Matching powers in a factorization for a three-term power-law potential in three dimensions

(a) A particle in three dimensions has H = −∇² + V with V = 9r²/4 + 9r/2 − 6/r (ħ²/2m = 1). E₀ is its lowest energy with angular momentum ℓ = 1. Choose the factorization so as to cancel as much of V as possible. Does it give E₀ exactly?
(b) As in (a), with V = 9r²/4 + 6r − 8/r.

Bounds are rounded outwards (lower ones down, upper ones up). Percentages come from the rounded numbers as printed.

(a) Writing ψ = rYf(r), with Y a spherical harmonic, makes f a radial function in 5 dimensions, with ∇²f = f″ + 4f′/r and weight r⁴.

For real W(r), integrating ‖f′ + Wf‖² by parts gives H = A†A + U, with A = d/dr + W and U = V + div W − W², where div W = W′ + 4W/r (it is enough to treat f that vanish near r = 0). As A†A ≥ 0, E₀ ≥ inf U, and a number lies under U if the difference can be written with no negative term. Take W = ar + b, and cancel the coefficients in U of
  r²: 9/4 − a² = 0, take a = 3/2
  r: 9/2 − 2ab = 9/2 − 3b = 0, so b = 3/2

With W = 3r/2 + 3/2,
  div W = 15/2 + 6/r and W² = 9r²/4 + 9r/2 + 9/4
  U = 21/4
is constant. A annihilates χ = exp(−∫W), and χ = e^(−3r²/4 − 3r/2) has finite energy. So E₀ = 21/4 exactly.

For comparison: take f = (1 + 8r)φ with φ = e^(−4r), so that f′/φ = 4 − 32r. Averaging over the normalized φ², ⟨rⁿ⁺¹⟩/⟨rⁿ⟩ = (n + 5)/8, so ⟨1/r⟩ = 2, ⟨r⟩ = 5/8, ⟨r²⟩ = 15/32, ⟨r³⟩ = 105/256 and ⟨r⁴⟩ = 105/256. Then
  norm = ⟨64r² + 16r + 1⟩ = 30 + 10 + 1 = 41
  kinetic = ⟨1024r² − 256r + 16⟩ = 480 − 160 + 16 = 336
  potential = ⟨144r⁴ + 324r³ + 297r²/4 − 759r/2 − 96 − 6/r⟩ = 945/16 + 8505/64 + 4455/128 − 3795/16 − 96 − 12 = −15159/128
and E₀ ≤ (336 − 15159/128)/41 = 27849/5248 < 5.307. That is too high by 0.72% of the kinetic energy (7.91).

(b) Take W = ar + b, and cancel the coefficients in U of
  r²: 9/4 − a² = 0, take a = 3/2
  r: 6 − 2ab = 6 − 3b = 0, so b = 2

With W = 3r/2 + 2,
  div W = 15/2 + 8/r and W² = 9r²/4 + 6r + 4
  U = 7/2
is constant. A annihilates χ = exp(−∫W), and χ = e^(−3r²/4 − 2r) has finite energy. So E₀ = 7/2 exactly.

For comparison: take f = (1 + 6r)φ with φ = e^(−9r/2), so that f′/φ = 3/2 − 27r. Averaging over the normalized φ², ⟨rⁿ⁺¹⟩/⟨rⁿ⟩ = (n + 5)/9, so ⟨1/r⟩ = 9/4, ⟨r⟩ = 5/9, ⟨r²⟩ = 10/27, ⟨r³⟩ = 70/243 and ⟨r⁴⟩ = 560/2187. Then
  norm = ⟨36r² + 12r + 1⟩ = 40/3 + 20/3 + 1 = 21
  kinetic = ⟨729r² − 81r + 9/4⟩ = 270 − 45 + 9/4 = 909/4
  potential = ⟨81r⁴ + 243r³ + 297r²/4 − 282r − 96 − 8/r⟩ = 560/27 + 70 + 55/2 − 470/3 − 96 − 18 = −8231/54
and E₀ ≤ (909/4 − 8231/54)/21 = 8081/2268 < 3.5631. That is too high by 0.63% of the kinetic energy (10.0).